³⁶Ar in Elliott's model with spin–orbit coupling: Casimir bounds

³⁶Ar is modelled as ten protons and ten neutrons in the sd shell, a finite basis of six oscillator orbitals, outside ¹⁶O. In MeV,
H = −0.02 Q·Q − 2 Σl·s,
where Q = Σ √(16π/5) r²Y₂ is Elliott's quadrupole operator within the shell (oscillator length 1), and Σl·s is the spin–orbit coupling. Bound the ground-state energy E.

Bounds are rounded outwards (lower ones down, upper ones up). Gaps come from the printed numbers.

E is at least the sum of the terms' separate minima, which group theory bounds. Q·Q = 4C − 3L(L + 1) ≤ 4C, with the SU(3) Casimir C = λ² + μ² + λμ + 3λ + 3μ. The orbital symmetry is a Young diagram of 20 boxes, with at most four columns (for the four spin–isospin states). Its greatest C comes from giving its rows to orbitals (n_z, n_x, n_y) in an extreme order, with λ = Σ(n_z − n_x) and μ = Σ(n_x − n_y). For [4 4 4 4 4],
4·(2,0,0) + 4·(1,1,0) + 4·(1,0,1) + 4·(0,2,0) + 4·(0,1,1) = (16, 16, 8), so (λ, μ) = (0, 8) and C = 88.
The five diagrams are:
diagram | quanta | (λ, μ) | C | −0.08 C
[4 4 4 4 4] | (16, 16, 8) | (0, 8) | 88 | −7.04
[4 4 4 4 3 1] | 4·(2,0,0) + 4·(1,1,0) + 4·(1,0,1) + 4·(0,2,0) + 3·(0,1,1) + (0,0,2) = (16, 15, 9) | (1, 6) | 64 | −5.12
[4 4 4 4 2 2] | 4·(2,0,0) + 4·(1,1,0) + 4·(1,0,1) + 4·(0,2,0) + 2·(0,1,1) + 2·(0,0,2) = (16, 14, 10) | (2, 4) | 46 | −3.68
[4 4 4 3 3 2] | 4·(2,0,0) + 4·(1,1,0) + 4·(0,2,0) + 3·(1,0,1) + 3·(0,1,1) + 2·(0,0,2) = (15, 15, 10) | (0, 5) | 40 | −3.2
[4 4 3 3 3 3] | 4·(2,0,0) + 4·(1,1,0) + 3·(1,0,1) + 3·(0,2,0) + 3·(0,1,1) + 3·(0,0,2) = (15, 13, 12) | (2, 1) | 16 | −1.28

Next, l·s is 1 in d5/2, 0 in s1/2 and −3/2 in d3/2. Filling in that order with protons and with neutrons, Σl·s ≤ 2·[6·1 + 2·0 + 2·(−3/2)] = 6. Together, E ≥ −7.04 − 2·6 = −19.04 MeV.

The density-matrix conditions DQG (⟨O†O⟩ ≥ 0 for O quadratic in the nucleon operators) and T1, T2 (⟨O†O + OO†⟩ ≥ 0 for cubic O) treat the terms together. The caps Q·Q ≤ 352 and Σl·s ≤ 6 can be added to them. Gaps to the best upper bound are shares of the quadrupole energy's cap, 7.04 MeV, and the relaxations' means are uncertified.
method | bound | gap | ⟨Q·Q⟩ | ⟨Σl·s⟩ | time
separate minima | ≥ −19.04 | 54% | – | – | –
DQG | ≥ −15.28 | 0.99% | 187.38 | 5.76 | 80 ms
DQG, caps | ≥ −15.28 | 0.99% | 187.38 | 5.76 | 80 ms
DQG, T1, T2 | ≥ −15.23 | 0.28% | 182.32 | 5.79 | 0.9 s
DQG, T1, T2, caps | ≥ −15.23 | 0.28% | 182.32 | 5.79 | 0.9 s
Hartree–Fock | ≤ −14.41 | – | 134.23 | 5.87 | 0.1 s
diagonalization | ≤ −15.21 | – | 181.52 | 5.79 | 0.1 s

With T1 and T2, the caps add nothing to these digits. In the best trial state, the terms fall short of their caps by 0.02·(352 − 181.52) ≈ 3.41 MeV (Q·Q) and 2·(6 − 5.79) ≈ 0.42 MeV (Σl·s). In all, −15.23 ≤ E ≤ −15.21 MeV, with the lower bound from the row for DQG, T1 and T2, whose own certificate isn't printed. Since no other term can pass its cap, the ground state has ⟨Q·Q⟩ ≥ (15.21 − 2·6)/0.02 ≥ 160.